Three lower bounds compared for a cosh-type well in four-dimensional hyperbolic space

(a) A particle in four-dimensional hyperbolic space of curvature −1 has H = −∇² + V with V = cosh²r − sech²r (ħ²/2m = 1), where r is the distance from a fixed point. E₀ is its lowest energy. Bound E₀ by a solvable potential, by a factorization and by Temple's inequality.
(b) As in (a), with V = cosh²r − 6 sech²r.

Bounds are rounded outwards (lower ones down, upper ones up), and energy variances are rounded up. Gaps, percentages and ratios of misses come from the rounded numbers as printed.

(a) The ground state has no node, so work among radial states. Here ∇²ψ = ψ″ + 3ψ′ coth r, with weight sinh³r. Put y = sech²r ∈ (0, 1], so that y′ = −2y tanh r, tanh²r = 1 − y and V = 1/y − y.

The Pöschl–Teller potential V₀ = −12y has levels eₙ = 9/4 − (3/2 − 2n)² for n < 3/4, and a continuum from 9/4. Since
  y(V − V₀ − 33/5) = 1 − 33y/5 + 11y² = 11(y − 3/10)² + 1/100 ≥ 0
min–max gives E₀ ≥ 33/5.

For real W(r), integrating ‖ψ′ + Wψ‖² by parts gives H = A†A + U, with A = d/dr + W and U = V + div W − W², where div W = W′ + 3W coth r. As A†A ≥ 0, E₀ ≥ inf U, and a number lies under U if the difference can be written with no negative term. With W = (a + by) tanh r, U = 1/y + 3a − a² + (a² − 2ab + a + b − 1)y + (2ab − b² + 3b)y² + b²y³, and inf U is largest near a = 3.16 and b = −1.32. For W = (3 − y) tanh r,
  div W = 9 + 2y − 3y² and W² = 9 − 15y + 7y² − y³
  U = 1/y + 16y − 10y² + y³
  y(U − 36/5) = 1 − 36y/5 + 16y² − 10y³ + y⁴ = (y − 1/3)²[(1 − y)(25/3 − y) + 119/360] + (361/360)(y − 11/57)² ≥ 0
so E₀ ≥ 36/5 = 7.2.

Let E₁ be the next level in this sector. The Pöschl–Teller potential V₀ = −30y has levels eₙ = 9/4 − (7/2 − 2n)² for n < 7/4, and a continuum from 9/4. Since
  y(V − V₀ − 32/3) = 1 − 32y/3 + 29y² = 29(y − 16/87)² + 5/261 ≥ 0
min–max gives E₁ ≥ 32/3. If E₁ ≥ ρ, then (H − E₀)(H − ρ) ≥ 0, so a state of mean energy η < ρ and variance σ² gives Temple's bounds η − σ²/(ρ − η) ≤ E₀ ≤ η.

For ψ = (1 − y/2)φ with φ = sech⁴r, (H − 8)ψ = (1/y − 25/2 + 32y − 41y²/2)φ. Averaging over the normalized φ², ⟨yⁿ⁺¹⟩/⟨yⁿ⟩ = (2n + 5)/(2n + 9), so ⟨1/y²⟩ = 35/3, ⟨1/y⟩ = 7/3, ⟨y⟩ = 5/9, ⟨y²⟩ = 35/99, ⟨y³⟩ = 35/143 and ⟨y⁴⟩ = 7/39. Then
  ‖ψ‖² = ⟨1 − y + y²/4⟩ = 1 − 5/9 + 35/396 = 211/396
  (ψ, (H − 8)ψ) = ⟨1/y − 13 + 153y/4 − 73y²/2 + 41y³/4⟩ = 7/3 − 13 + 85/4 − 2555/198 + 1435/572 = 22/117
  ‖(H − 8)ψ‖² = ⟨1/y² − 25/y + 881/4 − 841y + 3073y²/2 − 1312y³ + 1681y⁴/4⟩ = 35/3 − 175/3 + 881/4 − 4205/9 + 107555/198 − 45920/143 + 11767/156 = 128/33
so η = 8 + (22/117)/(211/396) = 22912/2743 and σ² = (128/33)/(211/396) − (968/2743)² < 7.16. Thus E₀ ≥ 22912/2743 − 7.16/(32/3 − 22912/2743) > 5.25.

So 7.20 ≤ E₀ ≤ 8.36, a gap of 14% of the zero-point energy. Numerically (uncertified) E₀ ≈ 8.104. On the same scale the lower bounds 6.60, 7.20 and 5.25 miss it by 19%, 11% and 35%, and the upper by 3.2%. Here the factorization comes 1.504/0.904 ≈ 1.7 times closer than the solvable potential.

(b) Put y = sech²r ∈ (0, 1], so that y′ = −2y tanh r, tanh²r = 1 − y and V = 1/y − 6y.

The Pöschl–Teller potential V₀ = −12y has levels eₙ = 9/4 − (3/2 − 2n)² for n < 3/4, and a continuum from 9/4. Since
  y(V − V₀ − 39/8) = 1 − 39y/8 + 6y² = 6(y − 13/32)² + 5/512 ≥ 0
min–max gives E₀ ≥ 39/8.

With W = (a + by) tanh r, U = 1/y + 3a − a² + (a² − 2ab + a + b − 6)y + (2ab − b² + 3b)y² + b²y³, and inf U is largest near a = 3.44 and b = −0.870. For W = (10/3 − 2y/3) tanh r,
  div W = 10 + 8y/3 − 2y² and W² = 100/9 − 140y/9 + 44y²/9 − 4y³/9
  U = 1/y − 10/9 + 110y/9 − 62y²/9 + 4y³/9
  y(U − 497/96) = 1 − 1811y/288 + 110y²/9 − 62y³/9 + 4y⁴/9 = (y − 3/8)²[(1 − y)(55/9 − 4y/9) + 413/432] + (19/108)(y − 3/16)² ≥ 0
so E₀ ≥ 497/96 > 5.17.

The Pöschl–Teller potential V₀ = −30y has levels eₙ = 9/4 − (7/2 − 2n)² for n < 7/4, and a continuum from 9/4. Since
  y(V − V₀ − 39/4) = 1 − 39y/4 + 24y² = 24(y − 13/64)² + 5/512 ≥ 0
min–max gives E₁ ≥ 39/4.

For ψ = (1 − y/2)φ with φ = (sech r)^(9/2), (H − 6)ψ = (1/y − 53/4 + 265y/8 − 171y²/8)φ. Averaging over the normalized φ², ⟨yⁿ⁺¹⟩/⟨yⁿ⟩ = (n + 3)/(n + 5), so ⟨1/y²⟩ = 6, ⟨1/y⟩ = 2, ⟨y⟩ = 3/5, ⟨y²⟩ = 2/5, ⟨y³⟩ = 2/7 and ⟨y⁴⟩ = 3/14. Then
  ‖ψ‖² = ⟨1 − y + y²/4⟩ = 1 − 3/5 + 1/10 = 1/2
  (ψ, (H − 6)ψ) = ⟨1/y − 55/4 + 159y/4 − 607y²/16 + 171y³/16⟩ = 2 − 55/4 + 477/20 − 607/40 + 171/56 = −3/140
  ‖(H − 6)ψ‖² = ⟨1/y² − 53/(2y) + 3869/16 − 14729y/16 + 106477y²/64 − 45315y³/32 + 29241y⁴/64⟩ = 6 − 53 + 3869/16 − 44187/80 + 106477/160 − 45315/112 + 87723/896 = 5659/4480
so η = 6 + (−3/140)/(1/2) = 417/70 and σ² = (5659/4480)/(1/2) − (3/70)² < 2.53. Thus E₀ ≥ 417/70 − 2.53/(39/4 − 417/70) > 5.29.

So 5.29 ≤ E₀ ≤ 5.96, a gap of 6.2% of the zero-point energy (10.8). Numerically (uncertified) E₀ ≈ 5.775. On the same scale the lower bounds 4.87, 5.17 and 5.29 miss it by 8.4%, 5.6% and 4.5%, and the upper by 1.7%. Here Temple's inequality comes 0.605/0.485 ≈ 1.2 times closer than the factorization.